Self-gravitating matter in 3D: 19 fermions (10 up, 9 down)

In the 3D continuum, with ħ = G = m = 1, 19 fermions (10 up, 9 down) have H = Σ pᵢ²/2 − Σ 1/rᵢⱼ, with 171 pairs. Bound the lowest energy E at zero total momentum.

Final and intermediate bounds are rounded outwards (lower ones down, upper ones up). Gaps come from the printed bounds.

1. Pairs. Since Σ pᵢ² = Σ (pᵢ − pⱼ)²/19, H is 2/19 of a sum over pairs of −∇² − 19/(2r), whose lowest even and odd levels are −361/16 and −361/64. Ignoring the Pauli principle, E ≥ −18·(361/16) = −3249/8 ≥ −406.2.
The swaps of internal states sum to at least the total content (column − row) of the Young diagram with rows 10, 9, which is 45 + 27 = 72. So on average at least 243/2 pairs are odd in space, and E ≥ −(2/19)((99/2)(361/16) + (243/2)(361/64)) = −12141/64 ≥ −189.8.

2. Each particle as a nucleus. Following Lévy-Leblond, H = Σᵢ Σⱼ (pⱼ²/36 − 1/(2rᵢⱼ)) over j ≠ i. For each i the other 18 are independent fermions with levels −9/(4n²), where n = 1, 2, 3, … has 1, 4, 9, … orbitals.
For 19 choices of i they fill the shells as 2, 8, 8, and Σ 1/n² = 2 + 8/4 + 8/9 = 44/9.
So E ≥ −(9/4)·(19·(44/9)) = −209.

3. A determinant. Fill the unit oscillator's orbitals, labelled by Cartesian quanta: (0,0,0) (1,0,0) (0,1,0) (0,0,1) (2,0,0) (1,1,0) (1,0,1) (0,2,0) (0,1,1) (0,0,2) for spin up; (0,0,0) (1,0,0) (0,1,0) (0,0,1) (2,0,0) (1,1,0) (1,0,1) (0,2,0) (0,0,2) for spin down. The pair distribution follows from the form factors ⟨a|e^(ik·r)|b⟩, quoted without e^(−x/2), where x = k²/2. Each mode contributes the Laguerre polynomial Lₙ(y) on the diagonal, and the squared modulus (m!/n!)y^(n−m)[Lₘ^(n−m)(y)]² between m < n quanta, with y half the square of that component of k.
Averaged over directions, the square of the diagonal form factors' sum is 361 − 1064x/3 + 368x²/3 − 1832x³/105 + 92x⁴/105.
Exchange removes the sum of all squared moduli, 10 + 5x² − x³ + x⁴/4 (spin up) and 9 + 59x²/15 − 5x³/7 + 27x⁴/140 (spin down).
Halving the rest, Σ⟨e^(ik·rᵢⱼ)⟩ = (171 − 532x/3 + 853x²/15 − 118x³/15 + 13x⁴/60)e^(−x). By Fourier transformation, xʲe^(−x) adds to ⟨rˢ⟩ the Gaussian's value times (−s/2)(1 − s/2)…(j − 1 − s/2).
In Σ⟨1/rᵢⱼ⟩ the powers of x count as 1, 1/2, 3/4, 15/8, … times √(2/π), which gives (171 − 266/3 + 42.65 − 59/4 + 91/64)·√(2/π) ≥ 89.087.
No particle can lose a quantum, so the centre of mass is in its ground state, and the relative motion has the oscillator energy 28 + 27 = 55, half of it kinetic.
The best dilation gives E ≤ −89.087²/110 ≤ −72.1. Jensen's inequality with Σ⟨rᵢⱼ²⟩ = 1045 would have given only −171³/(1045·110) ≤ −43.4.

Result: −189.8 ≤ E ≤ −72.1. Relative to the trial state's total binding, 72.1, the gaps are 463% (pairs), 163% (even and odd pairs) and 190% (Lévy-Leblond). As bosons in one Gaussian, the 19 would reach −(171·√(2/π))²/54 ≤ −344.7, so the Pauli principle costs at least 154.9.

Second case. With ħ = G = m = 1, 19 fermions with 5, 5, 5 and 4 in four internal states have H = Σ pᵢ²/2 − Σ 1/rᵢⱼ, with 171 pairs.

1. Pairs. Since Σ pᵢ² = Σ (pᵢ − pⱼ)²/19, H is 2/19 of a sum over pairs of −∇² − 19/(2r), whose lowest even and odd levels are −361/16 and −361/64. Ignoring the Pauli principle, E ≥ −18·(361/16) = −3249/8 ≥ −406.2.
The swaps of internal states sum to at least the total content (column − row) of the Young diagram with rows 5, 5, 5, 4, which is 10 + 5 + 0 − 6 = 9. So on average at least 90 pairs are odd in space, and E ≥ −(2/19)(81·(361/16) + 90·(361/64)) = −3933/16 ≥ −245.9.

2. Each particle as a nucleus. Following Lévy-Leblond, H = Σᵢ Σⱼ (pⱼ²/36 − 1/(2rᵢⱼ)) over j ≠ i. For each i the other 18 are independent fermions with levels −9/(4n²), where n = 1, 2, 3, … has 1, 4, 9, … orbitals.
For 19 choices of i they fill the shells as 4, 14, and Σ 1/n² = 4 + 14/4 = 15/2.
So E ≥ −(9/4)·(19·(15/2)) = −2565/8 ≥ −320.7.

3. A determinant. Fill the unit oscillator's orbitals, labelled by Cartesian quanta: (0,0,0) (1,0,0) (0,1,0) (0,0,1) (2,0,0) for three internal states; (0,0,0) (1,0,0) (0,1,0) (0,0,1) for one internal state. The squared form factors between different orbitals average to x/3 for (0,0,0)(1,0,0), (0,0,0)(0,1,0), (0,0,0)(0,0,1); x²/10 for (0,0,0)(2,0,0); x²/15 for (1,0,0)(0,1,0), (1,0,0)(0,0,1), (0,1,0)(0,0,1); 2x/3 − 0.4x² + x³/14 for (1,0,0)(2,0,0); x³/70 for (0,1,0)(2,0,0), (0,0,1)(2,0,0).
Averaged over directions, the square of the diagonal form factors' sum is 361 − 228x + 50.6x² − 174x³/35 + x⁴/4.
Exchange removes the sum of all squared moduli, 5 + 1.4x² − 3x³/35 + x⁴/36 (each of three internal states) and 4 + x² (one internal state).
Halving the rest, Σ⟨e^(ik·rᵢⱼ)⟩ = (171 − 114x + 22.7x² − 33x³/14 + x⁴/12)e^(−x).
In Σ⟨1/rᵢⱼ⟩ the powers of x count as 1, 1/2, 3/4, 15/8, … times √(2/π), which gives (171 − 57 + 17.025 − 495/112 + 35/64)·√(2/π) ≥ 101.45.
No particle can lose a quantum, so the centre of mass is in its ground state, and the relative motion has the oscillator energy 18 + 27 = 45, half of it kinetic.
The best dilation gives E ≤ −101.45²/90 ≤ −114.3. Jensen's inequality with Σ⟨rᵢⱼ²⟩ = 855 would have given only −171³/(855·90) ≤ −64.9.

Result: −245.9 ≤ E ≤ −114.3. Relative to the trial state's total binding, 114.3, the gaps are 255% (pairs), 115% (even and odd pairs) and 181% (Lévy-Leblond). As bosons in one Gaussian, the 19 would reach −(171·√(2/π))²/54 ≤ −344.7, so the Pauli principle costs at least 98.8.

Third case. With ħ = G = m = 1, 19 fermions with 4, 3, 3, 3, 3 and 3 in six internal states have H = Σ pᵢ²/2 − Σ 1/rᵢⱼ, with 171 pairs.

1. Pairs. Since Σ pᵢ² = Σ (pᵢ − pⱼ)²/19, H is 2/19 of a sum over pairs of −∇² − 19/(2r), whose lowest even and odd levels are −361/16 and −361/64. Ignoring the Pauli principle, E ≥ −18·(361/16) = −3249/8 ≥ −406.2.
The swaps of internal states sum to at least the total content (column − row) of the Young diagram with rows 4, 3, 3, 3, 3, 3, which is 6 + 0 − 3 − 6 − 9 − 12 = −24. So on average at least 147/2 pairs are odd in space, and E ≥ −(2/19)((195/2)(361/16) + (147/2)(361/64)) = −17613/64 ≥ −275.3.

2. Each particle as a nucleus. Following Lévy-Leblond, H = Σᵢ Σⱼ (pⱼ²/36 − 1/(2rᵢⱼ)) over j ≠ i. For each i the other 18 are independent fermions with levels −9/(4n²), where n = 1, 2, 3, … has 1, 4, 9, … orbitals.
For 19 choices of i they fill the shells as 6, 12, and Σ 1/n² = 6 + 12/4 = 9.
So E ≥ −(9/4)·(19·9) = −1539/4 ≥ −384.8.

3. A determinant. Fill the unit oscillator's orbitals, labelled by Cartesian quanta: (0,0,0) (1,0,0) (0,1,0) (0,0,1) for one internal state; (0,0,0) (1,0,0) (0,1,0) for five internal states. The squared form factors between different orbitals average to x/3 for (0,0,0)(1,0,0), (0,0,0)(0,1,0), (0,0,0)(0,0,1); x²/15 for (1,0,0)(0,1,0), (1,0,0)(0,0,1), (0,1,0)(0,0,1).
Averaged over directions, the square of the diagonal form factors' sum is 361 − 494x/3 + 21x².
Exchange removes the sum of all squared moduli, 4 + x² (one internal state) and 3 + 8x²/15 (each of five internal states).
Halving the rest, Σ⟨e^(ik·rᵢⱼ)⟩ = (171 − 247x/3 + 26x²/3)e^(−x).
In Σ⟨1/rᵢⱼ⟩ the powers of x count as 1, 1/2, 3/4 times √(2/π), which gives (171 − 247/6 + 13/2)·√(2/π) ≥ 108.77.
No particle can lose a quantum, so the centre of mass is in its ground state, and the relative motion has the oscillator energy 13 + 27 = 40, half of it kinetic.
The best dilation gives E ≤ −108.77²/80 ≤ −147.8. Jensen's inequality with Σ⟨rᵢⱼ²⟩ = 760 would have given only −171³/(760·80) ≤ −82.2.

Result: −275.3 ≤ E ≤ −147.8. Relative to the trial state's total binding, 147.8, the gaps are 175% (pairs), 86.3% (even and odd pairs) and 160% (Lévy-Leblond). As bosons in one Gaussian, the 19 would reach −(171·√(2/π))²/54 ≤ −344.7, so the Pauli principle costs at least 69.4.